Quantum bond vibrations in a C₂₆H₁₆ skeleton with six six-membered rings

In a Su–Schrieffer–Heeger model without Coulomb terms, 26 π electrons in all, each of spin ½, move on 26 carbon atoms, bonded along 1–2–3–4–5–6–7–8–9–10–11–12–13–14–15–16–17–18–13, 1–26–25–4, 5–10, 6–23–24–25, 9–14, 11–22–21–20–19–12. The one-electron matrix h has −t on each of the 31 bonds, and each t is the coordinate of its own untruncated oscillator, with the potential (t − 1)²/κ and the quantum ω. In units of an unstrained bond's hopping, κ = 1 and ω = 0.2. Enclose the ground energy E, counted from the free oscillators' zero-point energy.

Bounds are rounded outwards (lower ones down, upper ones up), and both terms of a bond's energy are rounded so as to lower it. The tables' gaps come from the printed numbers.

At t = 1, det(x + h) = x²⁶ − 31x²⁴ + 419x²² − 3264x²⁰ + 16323x¹⁸ − 55242x¹⁶ + 129912x¹⁴ − 214458x¹² + 247829x¹⁰ − 197368x⁸ + 104914x⁶ − 35125x⁴ + 6618x² − 529. The occupied Hückel levels are −2.598, −2.331, −1.973, −1.940, −1.603, −1.381, −1.321, −1.270, −1.105, −0.884, −0.792, −0.634, −0.545, which before rounding give −36.752. A Lewis structure that doubles 1–26, 2–3, 4–25, 5–10, 6–7, 8–9, 11–22, 12–19, 13–18, 14–15, 16–17, 20–21, 23–24, at t = 2, gives E ≤ −13·3 = −39.

At any geometry the electrons' energy is at least −tr|X|, with X = h − μ, and tr|X| ≤ tr(A + XA⁻¹X)/2 for every matrix A > 0. That is quadratic in the t's, so H lies above a set of softened harmonic oscillators. For μ = 0 and a diagonal A, each atom adds −A/2. A bond gains −ct², with c the mean of 1/A on its two atoms, and its ground energy is −c/(1 − κc) + (ω/2)(√(1 − κc) − 1).
A = 2.6, as in McClelland's bound, gives E ≥ −26·1.3 − 31(0.625 + 0.0216) = −53.8446. Better, take A = 2.4 on the 16 atoms with two bonds and 2.8 on the ten atoms with three bonds:
eleven bonds of type 2–2: c = 5/12, 1 − κc = 7/12, energy −0.7143 − 0.0237
ten bonds of type 2–3: c = 65/168, 1 − κc = 103/168, energy −0.6311 − 0.0217
ten bonds of type 3–3: c = 5/14, 1 − κc = 9/14, energy −0.5556 − 0.0199
So E ≥ −(16·2.4 + 10·2.8)/2 − 11·0.738 − 10·0.6528 − 10·0.5755 = −53.601.

From above, relaxing the bonds to t = 1 + κp, with p the bond order, moves the levels to −4.02, −3.67, −3.21, −3.14, −2.58, −2.18, −2.11, −2.01, −1.77, −1.47, −1.35, −1.09, −0.98, at an elastic cost of 11.227. From the unrounded levels, that determinant gives E ≤ −47.928, and mixing in states with one phonon and one electron–hole pair gives E ≤ −48.155 (70 ms). The unrounded levels' HOMO–LUMO gap goes from 1.090 to 1.961. The tables give upper minus lower bound relative to the upper bound's gain over Hückel, here 11.403. The choice A = |X|, with μ at the Fermi level, makes the inequality exact at one geometry. At the relaxed one its diagonal is 2.21, 2.20, 2.16, 2.45, 2.40, 2.46, 2.15, 2.17, 2.41, 2.39, 2.44, 2.44, 2.44, 2.44, 2.16, 2.21, 2.20, 2.17, 2.17, 2.20, 2.21, 2.16, 2.16, 2.15, 2.47, 2.15. The first two rows are worked above, and each later bound is a separate certificate with a full matrix A.
A | E ≥ | gap
a number | −53.8446 | 50%
by number of bonds | −53.601 | 48%
|X| with every t ≈ 1.59 | −49.208 | 9.2%
|X| at the relaxed geometry | −48.907 | 6.6%
optimized (20 ms) | −48.888 | 6.4%

At the relaxed geometry the comparison potential touches the true one and is convex, so for classical nuclei that geometry is the global minimum (to 10⁻⁶ in energy). The optimized A leaves frequencies of 0.59 to 0.80 times ω. Against the determinant it loses 0.960, 1.9% of that in the potential's minimum and 98.1% in zero-point energy, while the phonon admixture gains 0.227. Uncertified:
bonds | Hückel p | relaxed t | mean t in the lower bound
1–2 | 0.62 | 1.59 | 1.59
1–26 | 0.71 | 1.73 | 1.71
2–3 | 0.70 | 1.73 | 1.71
3–4 | 0.58 | 1.57 | 1.56
4–5 | 0.48 | 1.44 | 1.44
4–25 | 0.54 | 1.58 | 1.56
5–6 | 0.56 | 1.60 | 1.57
5–10 | 0.53 | 1.53 | 1.52
6–7 | 0.55 | 1.54 | 1.53
6–23 | 0.51 | 1.46 | 1.47
7–8 | 0.73 | 1.76 | 1.74
8–9 | 0.56 | 1.54 | 1.54
9–10 | 0.58 | 1.63 | 1.60
9–14, 10–11 | 0.44 | 1.39 | 1.40
11–12, 13–14 | 0.56 | 1.59 | 1.57
11–22 | 0.60 | 1.60 | 1.58
12–13 | 0.43 | 1.38 | 1.39
12–19, 13–18, 14–15 | 0.60 | 1.60 | 1.59
15–16, 17–18, 19–20, 21–22 | 0.69 | 1.71 | 1.69
16–17, 20–21 | 0.63 | 1.62 | 1.61
23–24 | 0.77 | 1.82 | 1.79
24–25 | 0.51 | 1.46 | 1.46
25–26 | 0.57 | 1.57 | 1.56

one change | range of relaxed t | E ≥, relaxed A | E ≥, optimized A | E ≤ | gap
ω = 0.03 | as above | −48.076 | −48.075 | −47.965 | 0.98%
ω = 0.3 | as above | −49.397 | −49.355 | −48.253 | 9.6%
ω = 0.5 | as above | −50.375 | −50.265 | −48.427 | 16%
ω = 1 | as above | −52.821 | −52.429 | −48.774 | 30%
κ = 0.1 | 1.04 to 1.08 | −37.995 | −37.995 | −37.900 | 8.3%
κ = 0.2 | 1.08 to 1.16 | −39.229 | −39.227 | −39.045 | 7.9%
κ = 0.3 | 1.13 to 1.23 | −40.455 | −40.452 | −40.188 | 7.7%
κ = 1.2 | 1.45 to 1.99 | −51.295 | −51.272 | −50.429 | 6.2%
κ = 1.5 | 1.54 to 2.26 | −54.866 | −54.835 | −53.841 | 5.8%